Delsarte–Yudin bounds for 28 pure states on ℂP² with the Gaussian core exp(−10r²)

N = 28 pure states of a system with 3 levels act as classical particles. Unit vectors x and y have the distance r = √(1 − |⟨x,y⟩|²). The energy E sums exp(−10r²) over all 378 pairs, and E₀ is its minimum.

Bounds are rounded outwards (lower ones down, upper ones up). Gaps come from the printed bounds.

With t = |⟨x,y⟩|², a pair has f(t) = exp(10t − 10). The zonal polynomials of ℂP² are P₁ = (3t − 1)/2, P₂ = (10t² − 8t + 1)/3, P₃ = (35t³ − 45t² + 15t − 1)/4, P₄ = (126t⁴ − 224t³ + 126t² − 24t + 1)/5, … By the addition theorem, each structure factor S_k = 1 + (1/14) Σ_pairs P_k(t) is a sum of squares. For h = Σ c_k P_k,
E = 392 c₀ − 14 h(1) + Σ_pairs (f − h) + 14 Σ_(k≥1) c_k S_k,
so E₀ ≥ 392 c₀ − 14 h(1) if h ≤ f and c₁, c₂, … ≥ 0.

Where should h touch f? The uniform moments are ⟨t^j⟩ = 1/3, 1/6, 1/10, 1/15, … If S₁ to S_m vanished, a particle's 27 partners would have Σ t^j = 28⟨t^j⟩ − 1 = 25/3, 11/3, 9/5, 13/15, … up to j = m. Rule m, the Gauss or Radau quadrature for these sums, puts w partners at each root t of a polynomial. As f's derivatives are nonnegative, its Hermite interpolant there is an h ≤ f. Each has c_k ≥ 0, and proves E₀ ≥ 14 Σ w f. The last column is the rule's own 1 + Σ w P_(m+1)(t), which no real configuration can make negative. All entries are calculated from the unrounded t and w.
m | polynomial | t (w) | f(t) | lower bound | S_(m+1)
1 | 81t − 25 | 0.309 (27) | 0.0009942 | 0.37 | −3.6
2 | t(25t − 11) | 0 (8.06), 11/25 (18.94) | 4.540×10⁻⁵, 0.003698 | 0.985 | −1.6
3 | 95t² − 58t + 5 | 0.104 (13.27), 0.507 (13.73) | 0.0001283, 0.007201 | 1.407 | 0.99
At m = 4, the rule has a root outside (0, 1). Rule 3 has S₅ = 2.8, S₆ = −0.18, S₇ = 0.65, S₈ = 1.6, S₉ = 0.99.

For an explicit h of degree 3, round the nodes to 0.1, 0.1, 0.5, 0.5 (doubled where h is tangent). Calculated unrounded and shown to 5 decimals, f's divided differences are
order 0: 0.00012, 0.00012, 0.00674, 0.00674
order 1: 0.00123, 0.01654, 0.06738
order 2: 0.03826, 0.12711
order 3: 0.22213
h = 0.00012 + 0.00123(t − 0.1) + 0.03826(t − 0.1)² + 0.22213(t − 0.1)²(t − 0.5)
= −0.00073 + 0.01802t − 0.11724t² + 0.22213t³
= 0.00795 + 0.03834 P₁ + 0.05051 P₂ + 0.02539 P₃.
Here f − h = (t − 0.1)²(t − 0.5)² f⁽⁴⁾(ξ)/24 ≥ 0, h(1) = 0.1222 and E₀ ≥ 1.40.

Rule 3 violates S₆ ≥ 0. Linear programs go further, with h ≤ f proved in interval arithmetic.
degree | k > 3 held at S_k ≈ 0 | nearest shells t (w) with w ≥ 0.01, uncertified | lower bound | next S_k ≤ −0.002 (k ≤ 16) | seconds
6 | 6 | 0 (0.5), 0.11 (12.9), 0.508 (13.6) | 1.414 | – | 0.06

The best of 1000 numerical descents has, numerically, 28 inequivalent sites, with t from 0.011 to 0.592. Its verified energy gives 1.414 ≤ E₀ ≤ 1.524. Relative to the upper bound, the gap is 76% at degree 1, 35% at 2, 7.7% at 3 and 7.2% at 6.

Of the remaining gap of 0.110, Σ (f − h) supplies 64.5% (all shares are uncertified, and from unrounded values). Here the trial's pairs are assigned to the relaxed optimum's nearest shell in t:
r | partners, relaxed | partners, trial | share of gap
0.701 | 13.6 | 13.14 | 45.4%
0.943 | 12.9 | 10.86 | 16.9%
1.000 | 0.50 | 3 | 2.2%
The S_k supply 35.5%. Forbidding P_k at degree 6 adds the last column to the relative gap. A 0 means zero within the solvers' tolerance.
k | c_k | relaxed S_k | trial S_k | share of gap | loss
1 | 0.0381 | 0 | 0.0028 | 1.4% | 90%
2 | 0.0505 | 0 | 0.0085 | 5.5% | 62%
3 | 0.0246 | 0 | 0.030 | 9.6% | 27%
4 | 0 | 1.0 | 1.3 | 0% | 0
5 | 0 | 2.6 | 2.0 | 0% | 0
6 | 0.00276 | 0 | 0.54 | 19.0% | 0.45%

No slack term can exceed the gap, so a ground state has every r ≥ 0.42 (by interval bounds on the last f − h; the trial's least is 0.639) and S₁ ≤ 0.110/(14c₁) ≤ 0.21.